22 + 3 unequal charges on the sphere S² with the Coulomb repulsion 1/r

25 classical particles lie on the unit sphere in ℝ³: 22 of kind A with charge q = 1 and 3 of kind B with charge q = 3. A pair at chord distance r has the energy qq′ times 1/r. Enclose the lowest total energy E₀.

Bounds are rounded outwards (lower ones down, upper ones up). Unless stated otherwise, gaps come from the printed bounds.

With t = x·y = 1 − r²/2, two unit charges have f(t) = 1/(2 − 2t)^(1/2). The zonal polynomials of S² are P₁ = t, P₂ = (3t² − 1)/2, P₃ = (5t³ − 3t)/2, P₄ = (35t⁴ − 30t² + 3)/8, … By the addition theorem, Σ_ij z_i z_j P_k(t_ij) ≥ 0 for any weights z.

First take z = q. Then any h = Σ c_k P_k ≤ f with c₁, c₂, … ≥ 0 gives E₀ ≥ [961c₀ − 49h(1)]/2, as Σq = 31 and Σq² = 49. That is the Delsarte–Yudin problem for M = 961/49 ≈ 19.612 equal particles. If their low multipoles vanished, a particle's partners would have Σ t^j = M⟨t^j⟩ − 1, with the uniform average ⟨t^j⟩, that is −1, 5.5374, −1, 2.9224, −1, 1.8017, … The best h of degree m touches f at the nodes t of their Gauss or Radau rule, with weights w, and proves 24.5 Σ w f. The table uses the unrounded t and w.
m | t (w) | f(t) | lower bound
1 | −0.054 (18.61) | 0.6888 | 314.1
2 | −1 (4.61), 0.258 (14) | 0.5000, 0.8207 | 338.0
3 | −0.607 (9.13), 0.479 (9.48) | 0.5578, 0.9795 | 352.3
4 | −1 (1.99), −0.349 (9.25), 0.573 (7.37) | 0.5000, 0.6088, 1.082 | 357.71
5 | −0.802 (4.8), −0.112 (7.9), 0.631 (5.91) | 0.5268, 0.6706, 1.164 | 360.35
6 | −1 (0.96), −0.661 (5.27), −0.010 (6.98), 0.649 (5.41) | 0.5000, 0.5487, 0.7035, 1.193 | 360.97

A single h touches f at the same t for all pairs, whatever their charges. Instead give pairs of the kinds a and b their own h_ab = c_ab + Σ G_k[a, b] P_k ≤ f. If the matrices G_k are positive semidefinite, each multipole term T_k = ½ Σ_ij q_i q_j G_k[a_i, a_j] P_k(t_ij) is nonnegative, and E is a constant plus Σ_pairs qq′(f − h_ab) + Σ T_k. A certificate of degree 4, checked in interval arithmetic, is
h_AA = 0.85109 + 0.6019 P₁ + 0.3798 P₂ + 0.2139 P₃ + 0.0849 P₄
h_AB = 0.83889 + 0.5471 P₁ + 0.3079 P₂ + 0.1415 P₃ + 0.0418 P₄
h_BB = 0.82159 + 0.4973 P₁ + 0.2497 P₂ + 0.0946 P₃ + 0.0206 P₄
The G_k pass an exact positivity test, with determinants 6.5×10⁻⁶, 3.4×10⁻⁵, 0.00021, 1.7×10⁻⁶. The constant is qq′c_ab for each pair, less ½q² Σ_k G_k[a, a] for each particle:
E₀ ≥ 231 × 0.85109 + 198 × 0.83889 + 27 × 0.82159 − 11 × 1.2805 − 13.5 × 0.8622 = 359.15974.

Semidefinite programs give the best certificates. The middle columns are the dual optimum's nearest shell with at least 0.05 partners, as t (partners), and are uncertified.
degree | A around A | A around B | B around B | lower bound | seconds
1 | −0.015 (21) | −0.084 (22) | −0.159 (2) | 314.3 | 0.09
2 | 0.31 (16.21) | 0.213 (15.41) | 0.102 (2) | 338.4 | 0.1
4 | 0.645 (8.31) | 0.496 (8.73) | 0.318 (1.19) | 359.21 | 0.2
6 | 0.749 (5.18) | 0.546 (8.41) | 0.282 (0.53) | 363.86 | 0.3
8 | 0.764 (4.42) | 0.603 (7.11) | −0.197 (1.02) | 364.735 | 0.4
13 | 0.764 (4.38) | 0.605 (7.02) | −0.133 (0.49) | 364.761 | 0.7
22 | 0.765 (4.37) | 0.605 (7.01) | −0.122 (0.53) | 364.765 | 0.7

The best of 800 numerical descents (point group C3) has its nearest pairs in these ranges (up to four in a row).
pairs | t (partners) | energy of all such pairs
A around A | 0.81 to 0.68 (4.36), 0.46 to 0.43 (0.55), 0.36 (0.82), 0.28 to 0.12 (4.64) | 193.022
A around B | 0.65 to 0.56 (7), 0.13 to 0.03 (5), −0.22 (1), −0.43 to −0.47 (2) | 154.231
B around B | −0.16 (2) | 17.699
So 364.765 ≤ E₀ ≤ 364.952. Relative to the correlation energy (the 91.05 saved over random positions), the gap is 4.4% with a single h of degree 6, and with matrices 56% at degree 1, 29% at 2, 6.3% at 4, 1.2% at 6, 0.24% at 8, 0.21% at 13 and 0.21% at 22.

From unrounded values, the last gap comes from f − h on AA pairs (32%), f − h on AB pairs (12%), T₈ (10%), T₆ (9%) and other terms, each no larger (37% in all). In the degree-22 certificate, the top eigenvectors of G₁, G₂, …, times the charges, weight a B 2.59, 2.21, 1.75, 1.21, 0.6, −0.07, −0.84, −1.85 times as much as an A, against the charge ratio 3.